One electron on the bare nuclei of C₅H₇FO (SMILES O=C(F)C1CCC1)

The 14 nuclei of C₅H₇FO are fixed by this idealized Z-matrix, in bohr and degrees:
O1
C2 O1 2.31
F3 C2 2.54 O1 116
C4 C2 2.92 O1 128.2 F3 180
C5 C4 2.93 C2 117.7 O1 −51
C6 C5 2.91 C4 87.6 C2 144
C7 C6 2.91 C5 87.4 C4 −24
H8 C4 2.08 C2 110.3 O1 180
H9 C5 2.07 C4 115.7 C2 −99
H10 C5 2.07 C4 114.4 C2 29
H11 C6 2.06 C5 115.8 C4 −142
H12 C6 2.07 C5 113.7 C4 90
H13 C7 2.07 C4 115.7 C2 99
H14 C7 2.07 C4 114.4 C2 −29
One nonrelativistic electron in ℝ³ has H = −½Δ − Σ Zᵢ/rᵢ in atomic units. We enclose the deepest levels of this ion, C₅H₇FO⁵³⁺.

Bounds are rounded outwards (lower ones down, upper ones up). Percentages come from the printed numbers.

Near a nucleus Z, the other 13 attract by Φ + U₁ + U₂ + …, where the multipole Uₗ has the angular mean square (Mₗrˡ)²/(2l+1), so M₁ is the field. Its 1s level should be near e = −Z²/2 − Φ. Distances are shown rounded, but all sums use them unrounded.
O1: Φ = 6/2.31 + 9/4.11 + 6/4.71 + 2×6/6.06 + 6/7.75 + 1/6.32 + 2×1/7.47 + 1/5.54 + 1/8.80 + 1/9.35 + 1/5.55 ≈ 9.820, so e ≈ −41.820. The fields, 1.1 from C2, 0.53 from F3, 0.27 from C4, 0.16 from C5 and 9 more, combine to M₁ = 2.15; M₂ = 0.601 and M₃ = 0.219.
C2: Φ = 8/2.31 + 9/2.54 + 6/2.92 + 6/5.01 + 6/6.68 + 6/5.004 + 1/4.13 + 2×1/6.21 + 2×1/5.31 + 1/8.18 + 1/7.92 ≈ 13.547, so e ≈ −31.547. The fields, 1.5 from O1, 1.4 from F3, 0.70 from C4, 0.24 from C7 and 9 more, combine to M₁ = 0.200; M₂ = 0.786 and M₃ = 0.475.
F3: Φ = 8/4.11 + 6/2.54 + 6/4.63 + 2×6/6.96 + 6/8.67 + 1/4.76 + 1/7.67 + 2×1/7.54 + 1/10.4 + 1/9.51 + 1/7.66 ≈ 8.957, so e ≈ −49.457. The fields, 0.93 from C2, 0.47 from O1, 0.28 from C4, 0.12 from C7 and 9 more, combine to M₁ = 1.94; M₂ = 0.501 and M₃ = 0.157.
C4: Φ = 8/4.71 + 2×6/2.92 + 9/4.63 + 6/2.93 + 6/4.04 + 1/2.08 + 1/4.26 + 1/4.23 + 1/5.84 + 1/5.03 + 1/4.25 + 1/4.22 ≈ 13.079, so e ≈ −31.079. The fields, 0.70 from C7, 0.70 from C2, 0.70 from C5, 0.42 from F3 and 9 more, combine to M₁ = 0.860; M₂ = 0.386 and M₃ = 0.226.
C5: Φ = 8/6.06 + 6/5.01 + 9/6.96 + 6/2.93 + 6/2.91 + 6/4.02 + 1/4.16 + 2×1/2.07 + 1/4.23 + 1/4.19 + 1/5.82 + 1/5.03 ≈ 11.465, so e ≈ −29.465. The fields, 0.71 from C6, 0.70 from C4, 0.37 from C7, 0.24 from C2 and 9 more, combine to M₁ = 1.54; M₂ = 0.239 and M₃ = 0.199.
C6: Φ = 8/7.75 + 6/6.68 + 9/8.67 + 6/4.04 + 2×6/2.91 + 1/4.94 + 2×1/4.23 + 2×1/4.19 + 1/2.06 + 1/2.07 ≈ 10.698, so e ≈ −28.698. The fields, 0.71 from C5, 0.71 from C7, 0.37 from C4, 0.24 from H11 and 9 more, combine to M₁ = 1.64; M₂ = 0.281 and M₃ = 0.197.
C7: Φ = 8/6.06 + 6/5.004 + 9/6.96 + 6/2.92 + 6/4.02 + 6/2.91 + 1/4.15 + 1/5.82 + 1/5.04 + 1/4.24 + 1/4.18 + 2×1/2.07 ≈ 11.475, so e ≈ −29.475. The fields, 0.71 from C6, 0.70 from C4, 0.37 from C5, 0.24 from C2 and 9 more, combine to M₁ = 1.55; M₂ = 0.239 and M₃ = 0.200.

Cutting space into disjoint balls and their exterior, with Neumann conditions, lowers every level. For a nucleus alone in a ball of radius d, the slopes of hydrogen's regular s and p solutions at Zd give floors, in units of Z²: F (d = 1.1) has its first two levels above −0.501×81 and −0.142×81; O (d = 0.7) has its first two levels above −0.503×64 and −0.181×64; C (d = 0.8) has its first two levels above −0.509×36 and −0.193×36; H (d = 0.6) has no level under −2.557. In C2's ball the others attract by at most Σ Z/(distance − 0.8) ≈ 8/1.51 + 9/1.74 + 6/2.12 + 6/4.21 + 6/5.88 + 6/4.20 + 1/3.33 + 2×1/5.41 + 2×1/4.51 + 1/7.38 + 1/7.12, which rounds up to 18.6. The exterior's potential is harmonic, so it is lowest on some ball's surface. For each ball, here are that attraction, the floors under its first two levels, and the floor under the potential on its surface.
ball | others | first | second | surface
O1 | 12.1 | −44.3 | −23.7 | −23.6
C2 | 18.6 | −37.0 | −25.6 | −26.1
F3 | 12.5 | −53.1 | −24.1 | −20.7
C4 | 17.2 | −35.6 | −24.2 | −24.7
C5, C7 | 14.9 | −33.3 | −21.9 | −22.4
C6 | 13.9 | −32.3 | −20.9 | −21.4
H8 (the worst H) | 15.4 | −18.0 | – | −17.1
So at most 7 levels lie under ρ = −26.1, set by C2's surface, and the ground energy is at least −53.1, against −1458 for the united atom.

With that count, Temple's lower bound lies about σ²/(−26.1 − e) under the energy of a trial function with variance σ². A plain 1s has σ² ≈ M₁²/Z² + 9M₂²/2Z⁴ + 45M₃²/Z⁶. The factor 1 + Σ Uₗ(1/(lZ²) + r/((l+1)Z)), over l ≤ L, cancels those multipoles and gains about 9M₁²/4Z⁴ + 15M₂²/2Z⁶ + 525M₃²/8Z⁸.
O1: σ² ≈ 2.15²/64 + 0.601²/910 + 0.219²/5825 ≈ 0.073, and with every remainder bounded it is at most 0.074, costing 0.074/15.7 = 0.0047. Polarizing gains 0.0025 + 1.0×10⁻⁵ + 1.9×10⁻⁷, and leaves σ² ≤ 0.00064, 6.5×10⁻⁵, 5.2×10⁻⁵ for L = 1, 2, 3.
C2: σ² ≈ 0.200²/36 + 0.786²/288 + 0.475²/1037 ≈ 0.0035, and with every remainder bounded it is at most 0.0037, costing 0.0037/5.45 = 0.00068. Polarizing gains 6.9×10⁻⁵ + 9.9×10⁻⁵ + 8.8×10⁻⁶, and leaves σ² ≤ 0.0026, 0.00030, 3.1×10⁻⁵ for L = 1, 2, 3.
F3: σ² ≈ 1.94²/81 + 0.501²/1458 + 0.157²/11810 ≈ 0.047, and with every remainder bounded it is at most 0.047, costing 0.047/23.4 = 0.0020. Polarizing gains 0.0013 + 3.5×10⁻⁶ + 3.8×10⁻⁸, and leaves σ² ≤ 0.00025, 1.6×10⁻⁵, 1.3×10⁻⁵ for L = 1, 2, 3.
C4: σ² ≈ 0.860²/36 + 0.386²/288 + 0.226²/1037 ≈ 0.021, and with every remainder bounded it is at most 0.022, costing 0.022/4.98 = 0.0044. Polarizing gains 0.0013 + 2.4×10⁻⁵ + 2.0×10⁻⁶, and leaves σ² ≤ 0.00057, 8.1×10⁻⁵, 2.0×10⁻⁵ for L = 1, 2, 3.
C5: σ² ≈ 1.54²/36 + 0.239²/288 + 0.199²/1037 ≈ 0.066, and with every remainder bounded it is at most 0.067, costing 0.067/3.37 = 0.020. Polarizing gains 0.0041 + 9.2×10⁻⁶ + 1.5×10⁻⁶, and leaves σ² ≤ 0.00058, 0.00020, 0.00016 for L = 1, 2, 3.
C6: σ² ≈ 1.64²/36 + 0.281²/288 + 0.197²/1037 ≈ 0.075, and with every remainder bounded it is at most 0.076, costing 0.076/2.60 = 0.029. Polarizing gains 0.0047 + 1.3×10⁻⁵ + 1.5×10⁻⁶, and leaves σ² ≤ 0.00079, 0.00024, 0.00020 for L = 1, 2, 3.
C7: σ² ≈ 1.55²/36 + 0.239²/288 + 0.200²/1037 ≈ 0.067, and with every remainder bounded it is at most 0.067, costing 0.067/3.38 = 0.020. Polarizing gains 0.0042 + 9.2×10⁻⁶ + 1.6×10⁻⁶, and leaves σ² ≤ 0.00058, 0.00020, 0.00016 for L = 1, 2, 3.

Lehmann's method treats the 7 functions together: if (H−λ)(H−ρ) is negative on the span of m of them, m levels lie between λ and ρ. Terms between sites are bounded by Cauchy–Schwarz. This and Ritz's upper bounds take 1.1 s of interval arithmetic. The table has each level's enclosure without polarization, its widths before rounding as L grows, and the best enclosure.
level | near | L=0 | widths at L=1, 2, 3 | best | width/Φ
1 | F3 | [−49.4590, −49.4569] | 1×10⁻⁵, 6×10⁻⁷, 5×10⁻⁷ | [−49.4582668, −49.4582662] | 7×10⁻⁶%
2 | O1 | [−41.8248, −41.8201] | 4×10⁻⁵, 4×10⁻⁶, 3×10⁻⁶ | [−41.822705, −41.822701] | 4×10⁻⁵%
3 | C2 | [−31.54722, −31.54654] | 0.0005, 5×10⁻⁵, 7×10⁻⁶ | [−31.546727, −31.546719] | 6×10⁻⁵%
4 | C4 | [−31.0828, −31.0785] | 0.0001, 2×10⁻⁵, 4×10⁻⁶ | [−31.079828, −31.079823] | 4×10⁻⁵%
5 | C7 | [−29.495, −29.474] | 0.0002, 5×10⁻⁵, 4×10⁻⁵ | [−29.47900, −29.47895] | 0.0004%
6 | C5 | [−29.486, −29.465] | 0.0002, 5×10⁻⁵, 4×10⁻⁵ | [−29.46933, −29.46928] | 0.0004%
7 | C6 | [−28.728, −28.697] | 0.0003, 8×10⁻⁵, 7×10⁻⁵ | [−28.70272, −28.70265] | 0.0007%

Only the rounding of the Z-matrix makes Φ differ within {C5, C7}, which symmetry would make equivalent. The C levels spread over at least 2.84, from C2 up to C6. To more digits C6's e is in [−28.6979574, −28.6979573], so level 7 lies between 0.00469 and 0.00477 below it. The balls' −53.1 was 7.4% too low.